Where are the electrons of Ag³⁹⁺?

Ag³⁹⁺ (oxygen-like silver) has 8 electrons and a fixed nucleus, with H = Σᵢ(−½∇ᵢ² − 47/rᵢ) + W (continuum, nonrelativistic, atomic units), where W sums 1/rᵢⱼ over 28 pairs. Let n count the electrons within R of the nucleus. Bound ⟨n⟩ in an exact ground state, of energy E, for R = 0.048, 0.12 and 0.17 bohr.

Bounds are rounded outwards (lower ones down, upper ones up). The gap and percentages come from the printed numbers.

The Hartree–Fock determinant 1s² 2s² 2p⁴ ³P gives E ≤ −3607.3. So for any number t, a lower bound L on H + tn gives, in the ground state, t⟨n⟩ ≥ L − E ≥ L + 3607.3. Smearing the 8 electrons to Gaussians of width s lowers their repulsion, and their difference from a screening charge (charges q shaped like exp(−r²/a²)) has a positive Coulomb energy. Dropping that square gives Onsager's inequality W ≥ Σᵢu(rᵢ) − D, with u(r) = maxₛ[Σq erf(r/√(a² + s²))/r − 1/(√(2π)s)] and D = ΣΣqq′/√(π(a² + a′²)). That leaves independent electrons, whose lowest levels we add up. At t = 0, (q, a) = (1.47, 0.031), (2.51, 0.075), (3.98, 0.14) gives D ≤ 274.78 (the unrounded sum of self-energies near 27.8, 33.5, 45.1 and cross terms near 51.3, 46.0, 71.0). At a few radii, with one term for each Gaussian and the smeared electron's self-energy last, adding the terms as rounded:

r | best s | u(r) | screened charge 47 − ru
0.02 | 0.024 | 39 + 35 + 31 − 17 = 88 | 45.2
0.05 | 0.034 | 25.7 + 30.6 + 30.0 − 11.7 = 74.6 | 43.3
0.1 | 0.054 | 14.4 + 21.9 + 26.0 − 7.4 = 54.9 | 41.5
0.2 | 0.10 | 7.3 + 12.3 + 17.9 − 4.0 = 33.5 | 40.3

Lower bounds on the filled levels of −½∇² − 47/r + u are 1s² −1021.44, 2s² −227.02, 2p⁴ −221.42, so E ≥ −3382.60 − 274.78 ≥ −3657.4. That gap, 50.1 or 1.4% of the upper bound's size, gets divided by t, so t can't be small, while a large t distorts the atom.

The term tn is a barrier of radius R for t > 0, which bounds the count from below, and a well for t < 0, which bounds it from above. The screening is refitted each time. The table has the best t of a round series, and, if that gives information, a smaller and a larger one.

R | t | L | count
0.048 | 150 | −3365.2 | ≥ 1.61
0.048 | 300 | −3090.2 | ≥ 1.72
0.048 | 700 | −2488.8 | ≥ 1.59
0.048 | −100 | −3862.9 | ≤ 2.56
0.048 | −200 | −4079.3 | ≤ 2.36
0.048 | −500 | −4845.8 | ≤ 2.48
0.12 | 50 | −3407.0 | ≥ 4.00
0.12 | 100 | −3185.7 | ≥ 4.21
0.12 | 200 | −2826.4 | ≥ 3.90
0.12 | −50 | −3940.7 | ≤ 6.67
0.12 | −100 | −4256.6 | ≤ 6.50
0.12 | −200 | −4932.2 | ≤ 6.63
0.17 | 30 | −3451.3 | ≥ 5.20
0.17 | 70 | −3192.2 | ≥ 5.93
0.17 | 150 | −2766.5 | ≥ 5.60
0.17 | −100 | −4386.9 | ≤ 7.80
0.17 | −200 | −5153.0 | ≤ 7.73
0.17 | −500 | −7500.6 | ≤ 7.79

For the barrier of height 100 and radius 0.12, (q, a) = (1.55, 0.033), (2.18, 0.088), (4.24, 0.17) gives D ≤ 230.66 and, per electron, the lower bounds 1s² −931.91, 2s² −195.41, 2p⁴ −175.09, so H + tn ≥ −2955.00 − 230.66 ≥ −3185.7. Hence ⟨n⟩ ≥ (−3185.7 + 3607.3)/100 ≥ 4.21. Keeping the screening of t = 0 would give only 4.18.

For the well of depth 100 and radius 0.12, (q, a) = (1.27, 0.03), (2.77, 0.064), (3.91, 0.11) gives D ≤ 326.06 and, per electron, the lower bounds 1s² −1110.51, 2p⁶ −284.92, so H + tn ≥ −3930.54 − 326.06 ≥ −4256.6. Hence ⟨n⟩ ≤ (−4256.6 + 3607.3)/(−100) ≤ 6.50. Keeping the screening of t = 0 would give only 6.53.

Taking the best rows, and that the count lies between 0 and 8:

R | subshells with ⟨r⟩ < R | determinant's count | certified count | enclosed charge 47 − ⟨n⟩
0.048 | 1s | 1.99 | 1.72 to 2.36 | 44.64 to 45.28
0.12 | 1s 2p | 5.22 | 4.21 to 6.50 | 40.50 to 42.79
0.17 | 1s 2s 2p | 6.96 | 5.93 to 7.73 | 39.27 to 41.07

The intervals span 32%, 44% and 26% of the determinant's counts. On average at most 2.07 electrons lie beyond 0.17 bohr, and at least 0.27 do.